Bazley's bounds for two electrons on a 4-sphere, with truncated Coulomb repulsion

Two electrons on the surface of a 4-sphere in ℝ⁵ have H = −½(∇₁² + ∇₂²) + V, with V = 30/(0.5 + r) along the chord r, for unit radius. E is the second level of symmetry ¹Fᵉ, whose states are functions of r times (ζ₁z₂ − ζ₂z₁)(ζ₁² − ζ₂²), with ζ = x + iy.

Bounds are rounded outwards (lower ones down, upper ones up). Gaps come from the printed numbers.

Write the state as f(r) times the free state with orbital momenta 1 and 3. On f, H = 11 + K + V, and means ⟨…⟩ have the weight r⁷(4 − r²)³ on [0, 2]. Here Krᵏ = ¼k(k + 14) rᵏ − k(k + 6) rᵏ⁻², so Kr² = −16 + 8r² and Kr⁴ = −40r² + 18r⁴. ⟨Krᵏ⟩ = 0 and ⟨r⟩ = 1792/1287 give ⟨r²⟩ = 2, ⟨r³⟩ = 7168/2431, ⟨r⁴⟩ = 40/9, ⟨r⁵⟩ = 28672/4199, ⟨r⁶⟩ = 32/3, ⟨r⁷⟩ = 16384/969, ⟨r⁸⟩ = 896/33 and ⟨r⁹⟩ = 327680/7429.

K has eigenfunctions f₀ = 1, f₁ = 1 − (1/2)r² and f₂ = 1 − (9/8)r² + (9/32)r⁴, at 0, 8 and 18, and ⟨f₁²⟩ = ⟨1 − r² + (1/4)r⁴⟩ = 1 − 2 + 10/9 = 1/9 and ⟨f₂²⟩ = ⟨1 − (9/4)r² + (117/64)r⁴ − (81/128)r⁶ + (81/1024)r⁸⟩ = 1 − 9/2 + 65/8 − 27/4 + 189/88 = 1/44. If P projects on the first n, Schwarz's inequality gives Bazley's V ≥ P(PV⁻¹P)⁻¹P. K plus this smaller operator is an n × n matrix with all other levels untouched, so its levels are lower bounds. V⁻¹ = (0.5 + r)/30 needs
⟨f₀|0.5 + r|f₀⟩ = ⟨1/2 + r⟩ = 1/2 + 1792/1287 = 4871/2574
⟨f₀|0.5 + r|f₁⟩ = ⟨1/2 + r − (1/4)r² − (1/2)r³⟩ = 1/2 + 1792/1287 − 1/2 − 3584/2431 = −1792/21879
⟨f₁|0.5 + r|f₁⟩ = ⟨1/2 + r − (1/2)r² − r³ + (1/8)r⁴ + (1/4)r⁵⟩ = 171629/831402
⟨f₀|0.5 + r|f₂⟩ = ⟨1/2 + r − (9/16)r² − (9/8)r³ + (9/64)r⁴ + (9/32)r⁵⟩ = −1792/415701
⟨f₁|0.5 + r|f₂⟩ = ⟨1/2 + r − (13/16)r² − (13/8)r³ + (27/64)r⁴ + (27/32)r⁵ − (9/128)r⁶ − (9/64)r⁷⟩ = −6400/415701
⟨f₂|0.5 + r|f₂⟩ = ⟨1/2 + r − (9/8)r² − (9/4)r³ + (117/128)r⁴ + (117/64)r⁵ − (81/256)r⁶ − (81/128)r⁷ + (81/2048)r⁸ + (81/1024)r⁹⟩ = 3193673/76488984.
Normalized, V⁻¹ ≈ [[0.06308, −0.008191, −0.0009532], [−0.008191, 0.06193, −0.01021], [−0.0009532, −0.01021, 0.06124]], which is inverted before rounding.
For n = 2, inverting and adding K gives [[16.1300, 2.1333], [2.1333, 24.4294]], with second eigenvalue 20.2797 + √(4.1497² + 2.1333²) ≈ 24.946. Merging all its eigenvalues, 15.614 and 24.946, with the untouched 18, 30, … leaves E − 11 ≥ 18.000.
For n = 3, inverting and adding K gives [[16.1532, 2.2394, 0.6249], [2.2394, 24.9143, 2.8556], [0.6249, 2.8556, 34.8156]], with second eigenvalue 24.616 < 30, so E − 11 ≥ 24.616.

Rayleigh–Ritz in the same functions gives upper bounds. Here are the bounds on E − 11, with gaps relative to V's shift of this level, about 16.6.
n | lower | upper | gap
2 | 18.000 | 25.525 | 45%
3 | 24.61616 | 24.61677 | 0.0037%
4 | 24.61618 | 24.61665 | 0.0028%
8 | 24.6164147 | 24.6164234 | 5.2×10⁻⁵%
16 | 24.616421596 | 24.616421650 | 3.3×10⁻⁷%
32 | 24.61642164534 | 24.61642164550 | 9.6×10⁻¹⁰%
Altogether 35.61642164534 ≤ E ≤ 35.61642164550.